Particular solutions in a notched octagon

The vertices are A(0, 0), B(4, 0), C(2, 2), D(5, 2), E(5, 5), F(3, 5), G(1, 4) and H(0, 1), anticlockwise. Enclose the lowest eigenvalues of the continuum −∇² with hard walls.

Bounds are rounded outwards (lower ones down, upper ones up), and the relative error ε is rounded up.

In polar coordinates about a corner, with θ = 0 on the next side and continuous across the polygon, write [ν] = J_ν(1.34r) sin νθ. If ν is a multiple of 180°/angle, this vanishes on both adjacent sides. The sum u of the terms below solves −∇²u = 1.34²u exactly, and is fitted to be small on the walls. Every fit starts from an accurate finite-element estimate of the level.

corner | angle | terms | r, θ at (3, 3.5) | value there
A | 90° | 3.47[2] | 4.610, 49.4° | −0.938
B | 45° | 2.6[4] | 3.640, −29.1° | −0.895
C | 315° | 0.58[4/7] + 1.02[8/7] + 1.16[12/7] + 0.31[16/7] − 0.59[20/7] − 0.36[24/7] | 1.803, 56.3° | 1.230
D | 90° | −3.05[2] | 2.500, 53.1° | −1.389
E | 90° | 2.31[2] | 2.500, 36.9° | 1.052
F | 153.43° | −0.02[1.173] + 1.58[2.346] − 1.89[3.519] | 1.500, 63.4° | 0.292
G | 135° | 1.83[4/3] − 1.4[8/3] | 2.062, 94.4° | 1.188
H | 161.57° | 0.17[1.114] + 4.19[2.228] + 2.03[3.342] | 3.905, 129.8° | 0.454

side | u at its midpoint, corner by corner | proved bound on its size along the side
AB | 0.026 + 0.296 − 0.327 − 0.379 − 0.599 + 1.006 = 0.023 | 0.027
BC | 0.6239 + 1.1859 − 0.4462 + 0.5582 − 0.6275 − 1.2853 = 0.0090 | 0.0094
CD | −0.261 − 0.221 + 0.406 + 0.786 + 0.052 − 0.760 = 0.002 | 0.054
DE | −0.212 + 0.895 − 0.361 − 1.122 − 0.150 + 0.974 = 0.024 | 0.041
EF | 0.148 − 0.361 − 0.548 + 0.227 + 0.564 = 0.030 | 0.052
FG | −0.803 − 0.657 + 0.714 + 0.098 + 0.258 + 0.414 = 0.024 | 0.052
GH | 0.625 + 0.609 − 0.361 + 0.171 − 0.605 − 0.420 = 0.019 | 0.051
HA | 0.495 + 0.118 − 0.507 + 0.340 − 0.332 − 0.073 = 0.041 | 0.043

On the disc of radius 1.3 about (3, 3.5), the angular mean of u is 0.994 J₀(1.34r), whose square integrates to 0.994²π×1.3²(J₀² + J₁²), with J₀ = 0.374 and J₁ = 0.580 at the rim. So ‖u‖ ≥ 1.58. Then ε = (wall maximum)√area/‖u‖ ≤ 0.054√17.5/1.58 ≤ 0.15, and Moler–Payne puts a level between 1.34²/(1 ± ε), in [1.56, 2.12]. It is λ₁, since finite elements prove λ₂ ≥ 2.86. Longer sums, with the wavenumber refitted, give:

terms | relative error ε | lower | upper | time
24 | 0.038 | 1.73 | 1.88 | 0.4 s
32 | 0.0017 | 1.7995 | 1.8057 | 0.5 s
40 | 0.00016 | 1.80230 | 1.80289 | 0.7 s
48 | 4.0×10⁻⁵ | 1.80252 | 1.80267 | 0.8 s

With one corner left out and all 40 terms placed at the others, ε is 0.92 without C (ν = 4/7), 0.040 without F (ν = 1.173), 0.032 without G (ν = 4/3), 0.0038 without H (ν = 1.114), 0.00030 without A (ν = 2), 0.00020 without D (ν = 2), 0.00017 without E (ν = 2) and 0.00015 without B (ν = 4).

Higher levels are enclosed in the same way, and numbered by finite-element bounds on their neighbours.

level | the one before ≤ | the next ≥ | ε, 48 terms | enclosure
2 | 1.81 | 3.62 | 0.00013 | 2.92769 to 2.92846
3 | 2.93 | 5.29 | 8.9×10⁻⁵ | 3.66848 to 3.66914
4 | 3.67 | 5.55 | 0.00054 | 5.3806 to 5.3865